A moment bootstrap for the spinless t–V model on a chain with triangles, four-rings and four sites per cell at n = 3/8

Spinless fermions move on an infinite one-dimensional lattice with sites A, B, C and D in each cell. Each cell's bonds, with the far end's cell offset in brackets, are of four types:
  α: A–B
  β: A–D, A–D(1)
  γ: C–D, D–C(1)
  δ: C–C(1)
Coordination numbers are 3 for A, 1 for B, and 4 for C and D.

  H = Σ_bonds [−t T_ij + V n_i n_j],

with T_ij = c†_i c_j + h.c. and n_i = c†_i c_i. Here t = 1 and V = 3. There are n = 3/8 fermions per site, or 3/2 per cell, and e is the ground-state energy per site. Which families of operators raise the lower bound on e most?

Bounds on e are rounded outwards (lower ones down, upper ones up). Gaps and percentages come from the rounded bounds.

For any operators O_a, the matrix ⟨O_a† O_b⟩ is positive semidefinite. The expectation values (moments) of a ground state averaged over the symmetries of H obey this. So the least energy of all symmetric moments that do, and that have the given density, is a lower bound, which a sum of squares certifies. Sites are named by position, so B1 is site B of cell 1. The equations of motion
  [c(A0), H] = −[c(B0) + c(D0) + c(D1)] + 3 [n(B0) + n(D0) + n(D1)] c(A0),
  [c(B0), H] = −c(A0) + 3 n(A0) c(B0),
  [c(C1), H] = −[c(C0) + c(D0) + c(D1) + c(C2)] + 3 [n(C0) + n(D0) + n(D1) + n(C2)] c(C1)
suggest which O to try.

Positive density matrices on single bonds, kept throughout, give e ≥ −1.3005. At that optimum the amplitudes g = ⟨c†_i c_j⟩ around site C have Σg² = 4 × 0.500² ≈ 1.000, above Pauli's limit ⟨n⟩(1 − ⟨n⟩) = 0.500 × 0.500 ≈ 0.250. Operators are taken from windows: those of radius 0 to 3, counted in bonds, around the sites C0 D0 hold 2, 7, 14 and 21 sites. Taking as O every c_i and c†_i in the largest window gives −0.6963. With windows of radius 0, 1, 2 and 3 this bound is −1.3005, −0.7827, −0.7021 and −0.6963.

Upper bounds come from trial states. Uncorrelated sites, filled at random, have energy 81/128. A Hartree–Fock state in a doubled cell (densities that differ by up to 0.37 on equivalent sites) gives e ≤ −0.4641. Matrix-product states of bond dimension 16, 40 and 100 give e ≤ −0.4975, −0.4986 and −0.4988. A gap is the distance from a lower bound to −0.4988, relative to the energy 81/128 + 0.4988 ≈ 1.1316 gained over the uncorrelated sites.

Each round now tries every remaining family and keeps the best. One-site operators fill the window of radius 3, and the others that of radius 2, which has 20 bonds. Here a pair i, j is a bond; l is two bonds from i; ñ_i = n_i − ½. Adjoints are included. The 6-site ρ is the density matrix of the sites A0 B0 C0 D0 C1 D1. A ground state also has ⟨[H, O]⟩ = 0, which is tried for number-conserving O of low degree whose equation needs no new moments. Trials above a size limit were skipped. Each entry is the rise of the rounded lower bound, in percent of the distance 0.1975 from −0.6963 to the upper bound, and 0 stands for anything under 0.05.
family | new moments at first | round 1 | round 2 | round 3
{n_i, c†_i c_j} | 238 | 37.0 | 1.3 | not tried
c_i c_j | 60 | 0.2 | 0 | 0
ñ_i c_j | 375 | 77.1 | kept | kept
c†_i c_l | 227 | 0 | 0 | not tried
c_i c_l | 132 | 0 | 0 | 0
ñ_i c_l | 668 | 0 | 11.5 | kept
6-site ρ | 414 | 55.4 | 7.9 | not tried
⟨[H, O]⟩ = 0 | 0 | no equations | 1.7 | 0.9
Once ñ_i c_j is in, the gain from ñ_i c_l grows from 0% to 11.5%. Once ñ_i c_j is in, the gain from ⟨[H, O]⟩ = 0 grows from 0% to 1.7%. Most of what 6-site ρ offered in round 1 is also supplied by ñ_i c_j. Most of what {n_i, c†_i c_j} offered in round 1 is also supplied by ñ_i c_j.

In the ladder each row adds to those above it. The last columns are some uncertified means at one optimum. Sums and limits use their unrounded values.
added | moments | largest matrix | seconds for this solve alone | lower bound | gap | T_ij on α | T_ij on β | n_i n_j on β | T_ij on γ | T_ij on δ | Σg² | Pauli's limit
bonds only | 12 | 2 | <0.1 | −1.3005 | 71% | 0.341 | 0.931 | 0.000 | 1.000 | 1.000 | 1.000 | 0.250
c_i | 55 | 21 | <0.1 | −0.6963 | 17% | 0.736 | 0.402 | 0.000 | 0.381 | 0.483 | 0.189 | 0.237
ñ_i c_j | 430 | 61 | 0.3 | −0.5441 | 4.0% | 0.832 | 0.232 | 0.018 | 0.363 | 0.411 | 0.150 | 0.222
ñ_i c_l | 1476 | 115 | 3 | −0.5213 | 2.0% | 0.851 | 0.220 | 0.023 | 0.351 | 0.429 | 0.154 | 0.225
⟨[H, O]⟩ = 0 | 1476 | 115 | 2 | −0.5196 | 1.8% | 0.858 | 0.206 | 0.022 | 0.348 | 0.433 | 0.154 | 0.226

From the bound −0.5196 after round 3, leaving out ñ_i c_j costs 0.1474; c_i costs 0.1297; ñ_i c_l costs 0.0211; ⟨[H, O]⟩ = 0 costs 0.0017.

The gap 0.0208 of the best bound splits among the terms of H by the difference of their uncertified means:
term | coefficient per site | mean in the bound | in the best trial state | part of the gap
T_ij on α bonds | −0.25 | 0.8582 | 0.8736 | −0.0039
n_i n_j on α bonds | 0.75 | 0.0107 | 0.0134 | 0.0020
T_ij on β bonds | −0.5 | 0.2057 | 0.2016 | 0.0021
n_i n_j on β bonds | 1.5 | 0.0223 | 0.0288 | 0.0098
T_ij on γ bonds | −0.5 | 0.3482 | 0.3547 | −0.0033
n_i n_j on γ bonds | 1.5 | 0.0124 | 0.0146 | 0.0033
T_ij on δ bonds | −0.25 | 0.4330 | 0.4234 | 0.0024
n_i n_j on δ bonds | 0.75 | 0.0269 | 0.0381 | 0.0084

Result: −0.5196 ≤ e ≤ −0.4988, a gap of 1.8%. The best mean-field energy found, −0.4641, is too high by 0.0347 to 0.0555.